The best order of 8 unequal inverse-square repellers in a quartic well

8 classical particles move on the x axis: 3 of kind A (charge q = 1, trap energy 0.25x⁴), 2 of kind B (charge q = 3, trap energy 0.75x⁴), 2 of kind C (charge q = 4, trap energy x⁴) and 1 of kind D (charge q = 9, trap energy 2.25x⁴). A pair at distance r adds qq′/r². Find the order in the ground state, and enclose its energy E₀.

Bounds, including the cost of other orders, are rounded outwards (lower ones down, upper ones up), and the closest rival's energy down and its slack up. Percentages come from the printed bounds.

In a fixed order each pair energy is convex in x′ − x, so it lies above its tangent at trial positions, a constant force 2qq′/r³. The particles then decouple. With G the net force on one from the others, minimizing qx⁴/4 − Gx gives E ≥ E_trial − Σ [qx⁴/4 − Gx + ¾(G⁴/q)^(1/3)] for that whole order. Take AADBCCBA at −2.836, −2.328, −1.449, −0.388, 0.45, 1.335, 2.161, 2.837. For each later particle, a row gives the distance, the pair energy and the force on that particle.
A₁ | 0.508, 3.875008, 15.2559 | 1.387, 4.678316, 6.746 | 2.448, 0.500609, 0.409 | 3.286, 0.370446, 0.2255 | 4.171, 0.229922, 0.1102 | 4.997, 0.120144, 0.0481 | 5.673, 0.031072, 0.011
A₂ | 0.879, 11.648359, 26.5037 | 1.94, 0.797109, 0.8218 | 2.778, 0.518317, 0.3732 | 3.663, 0.298117, 0.1628 | 4.489, 0.148875, 0.0663 | 5.165, 0.037485, 0.0145
D₃ | 1.061, 23.984629, 45.2114 | 1.899, 9.982805, 10.5137 | 2.784, 4.644768, 3.3368 | 3.61, 2.071807, 1.1478 | 4.286, 0.489935, 0.2286
B₄ | 0.838, 17.088078, 40.783 | 1.723, 4.042134, 4.692 | 2.549, 1.385169, 1.0868 | 3.225, 0.288444, 0.1789
C₅ | 0.885, 20.428357, 46.1658 | 1.711, 4.099031, 4.7914 | 2.387, 0.702029, 0.5882
C₆ | 0.826, 17.58819, 42.5864 | 1.502, 1.773047, 2.3609
B₇ | 0.676, 6.564896, 19.4228
particle | G | qx³ | slack
A₁ | −22.8057 | −22.8097 | 3.24×10⁻⁷
A₂ | −12.6864 | −12.6168 | 0.000149
D₃ | −27.1886 | −27.3809 | 0.000327
B₄ | −0.2985 | −0.1752 | 0.00492
C₅ | 0.35 | 0.3645 | 4.37×10⁻⁵
C₆ | 9.5203 | 9.5171 | 2.42×10⁻⁷
B₇ | 30.304 | 30.2751 | 9.94×10⁻⁶
A₈ | 22.8049 | 22.8338 | 1.73×10⁻⁵
The rows' pair energies sum to 9.805517 + 13.448262 + 41.173944 + 22.803825 + 25.229417 + 19.361237 + 6.564896, and the trap adds 69.219064. The minimum for AADBCCBA is therefore in [207.6006, 207.6062].

trial for AADBCCBA | lower | upper | gap/E₀
equal spacing 0.8 from −2.8, matched to the equilibrium | 15 | 223 | 100%
equilibrium rounded to 0.1 | 187 | 209 | 11%
equilibrium rounded to 0.01 | 206.76 | 207.62 | 0.41%
equilibrium rounded to 0.001 | 207.6006 | 207.6062 | 0.0027%

The closest rival, AADCBCBA, taken at −2.838, −2.33, −1.451, −0.313, 0.52, 1.337, 2.161, 2.837, has the unbalanced forces 0.032, −0.075, 0.14, −0.037, 0.005, −0.1, 0.118, −0.049, so it can't go below its energy less its slack, 208.050 − 0.002 = 208.048. Certifying all 840 orders (up to reflection) at their equilibria, in interval arithmetic, took 1.9 s. The table has the lowest 14 and the highest two.
rank | order | spacings | E, at least
1 | AADBCCBA | 0.51, 0.88, 1.06, 0.84, 0.89, 0.83, 0.68 | 207.6060
2 | AADCBCBA | 0.51, 0.88, 1.14, 0.83, 0.82, 0.82, 0.68 | 208.050
3 | AACCBDBA | 0.49, 0.66, 0.89, 0.84, 1.07, 1.07, 0.69 | 208.081
4 | AADBBCCA | 0.51, 0.88, 1.05, 0.77, 0.82, 0.89, 0.74 | 208.082
5 | ABCCADBA | 0.68, 0.83, 0.89, 0.66, 0.84, 1.07, 0.69 | 208.137
6 | AADBCBCA | 0.51, 0.88, 1.06, 0.83, 0.81, 0.82, 0.74 | 208.236
7 | AADCCBBA | 0.51, 0.88, 1.14, 0.90, 0.81, 0.76, 0.67 | 208.356
8 | AACBCDBA | 0.49, 0.66, 0.82, 0.83, 1.15, 1.07, 0.69 | 208.67
9 | ABDABCCA | 0.69, 1.06, 0.83, 0.59, 0.82, 0.89, 0.75 | 208.69
10 | ABDACBCA | 0.69, 1.06, 0.84, 0.65, 0.82, 0.82, 0.74 | 208.74
11 | AADCBBCA | 0.51, 0.88, 1.13, 0.83, 0.75, 0.81, 0.74 | 208.78
12 | AABCCDBA | 0.48, 0.60, 0.82, 0.91, 1.16, 1.07, 0.69 | 208.83
13 | AABDBCCA | 0.48, 0.60, 1.05, 1.08, 0.84, 0.90, 0.75 | 208.97
14 | AABDCCBA | 0.48, 0.60, 1.05, 1.16, 0.91, 0.84, 0.68 | 209.02
839 | CAAABBCD | 0.58, 0.38, 0.37, 0.52, 0.71, 0.79, 1.09 | 229.32
840 | CBAAABCD | 0.79, 0.51, 0.37, 0.37, 0.52, 0.78, 1.08 | 230.01
The first equilibrium's energy is at most 207.6061. So 207.6060 ≤ E₀ ≤ 207.6061, and the ground state is AADBCCBA. Any inequivalent order costs at least 0.44 more, about 0.21% of E₀.